Bottom of the lowest band, from local energies, in a simple cubic lattice with space group Pm3̄m

A particle in the infinite continuum has H = −∇² + V, where

V = 0.1 C₁ − 0.2 C₂
C₁ = cos x + cos y + cos z
C₂ = cos x cos y cos z

Lengths are in units of a/2π and energies of (2πħ/a)²/2m, for a cube of side a. Reciprocal vectors G = (h, j, l) have integer entries, and |G|² = h² + j² + l². Bound the least energy E₀, which is measured from V's mean. “+ cyclic” adds the two images, under x → y → z → x, of all the terms before it in its sum.

Bounds are rounded outwards (lower ones down, upper ones up). Percentages come from the printed numbers.

Term by term V ≥ −(0.1×3 + 0.2×1) = −0.5, and subdividing the cell proves V ≥ v = −0.301. To improve on E₀ ≥ −0.301, write H = (∇ + ∇S)†·(∇ + ∇S) + ε, with S real and periodic. Here ε = V + ∇²S − |∇S|² is the local energy of exp(−S). The first term is nonnegative and annihilates exp(−S), so min ε ≤ E₀ ≤ max ε (Barta).

Build S from C₁ and C₂. Each symmetrized wave C below has −∇²C = tC, so its coefficient in ∇Cᵢ·∇Cⱼ is that in CᵢCⱼ times (tᵢ + tⱼ − t)/2.

wave | t | size at most
C₁ | 1 | 3
C₂ | 3 | 1
C₃ = cos(x + y) + cos(x − y) + cyclic | 2 | 6
C₄ = cos 2x + cos 2y + cos 2z | 4 | 3
C₅ = cos 2x cos y cos z + cyclic | 6 | 3
C₆ = cos(2x + 2y) + cos(2x − 2y) + cyclic | 8 | 6
C₇ = cos 2x cos 2y cos 2z | 12 | 1

C₁² = 3/2 + C₃ + (1/2) C₄, so |∇C₁|² = 3/2 − (1/2) C₄
C₁C₂ = (1/4) C₃ + (1/2) C₅, so ∇C₁·∇C₂ = (1/4) C₃ − (1/2) C₅
C₂² = 1/8 + (1/8) C₄ + (1/16) C₆ + (1/8) C₇, so |∇C₂|² = 3/8 + (1/8) C₄ − (1/16) C₆ − (3/8) C₇

For S = s₁C₁ + s₂C₂, ε has mean −1.5 s₁² − 0.375 s₂², and its terms include C₁ times 0.1 − s₁ and C₂ times −0.2 − 3 s₂.

The coefficients 0.1 and −1/15 would make ∇²S cancel V. Tuned for a term-by-term estimate, S = 0.1 C₁ − 0.067 C₂ gives
ε = −0.016683375 + 0.001 C₂ + 0.00335 C₃ + 0.004438875 C₄ − 0.0067 C₅ + 0.0002805625 C₆ + 0.001683375 C₇.
The waves add up to at most 0.05789 in size, so E₀ ≥ −0.0746.

Tuned for the true minimum, S = 0.093 C₁ − 0.064 C₂ gives
ε = −0.0145095 + 0.007 C₁ − 0.008 C₂ + 0.002976 C₃ + 0.0038125 C₄ − 0.005952 C₅ + 0.000256 C₆ + 0.001536 C₇.
At (π/2, π/2, π/2), ε ≈ −0.0259, and subdivision proves −0.0278 ≤ ε ≤ 0.016 everywhere.

Since min ε is concave in S, it can be maximized numerically, and then proved by subdivision. The listed waves join S in order of their terms' sizes in the last ε above. The shortfall is measured from the upper end of −0.0164579 ≤ E₀ ≤ −0.0164578, which Ritz's method and a Schur complement give in 907 fully symmetric functions (the ground state is positive, so it has that symmetry).

waves in S | rounded coefficients of C₁, C₂ | E₀ ≥ | relative shortfall | time
C₁ and C₂ | 0.093, −0.063 | −0.0278 | 69% | 0.1 s
+ C₃, C₅ | 0.093, −0.062 | −0.0276 | 68% (little gain) | 0.3 s
+ C₄, C₆, C₇ | 0.099, −0.067 | −0.01736 | 5.5% | 0.3 s
+ 7 more from the previous row's ε | 0.099, −0.066 | −0.016523 | 0.40% | 0.5 s

Add one wave to C₁ and C₂ and optimize again. C₄ with a rounded coefficient of 0.00013 gives E₀ ≥ −0.0264 (removing 12% of the shortfall), C₆ with −3.0×10⁻⁵ gives −0.0265 (11%) and C₇ with 0.00013 gives −0.0266 (11%). C₃ and C₅ each remove little or nothing.

Second-order perturbation theory gives −0.1²×(3/2)/1 − 0.2²×(1/8)/3 ≈ −0.01667, which is provably too low, by about 1.3% of |E₀|.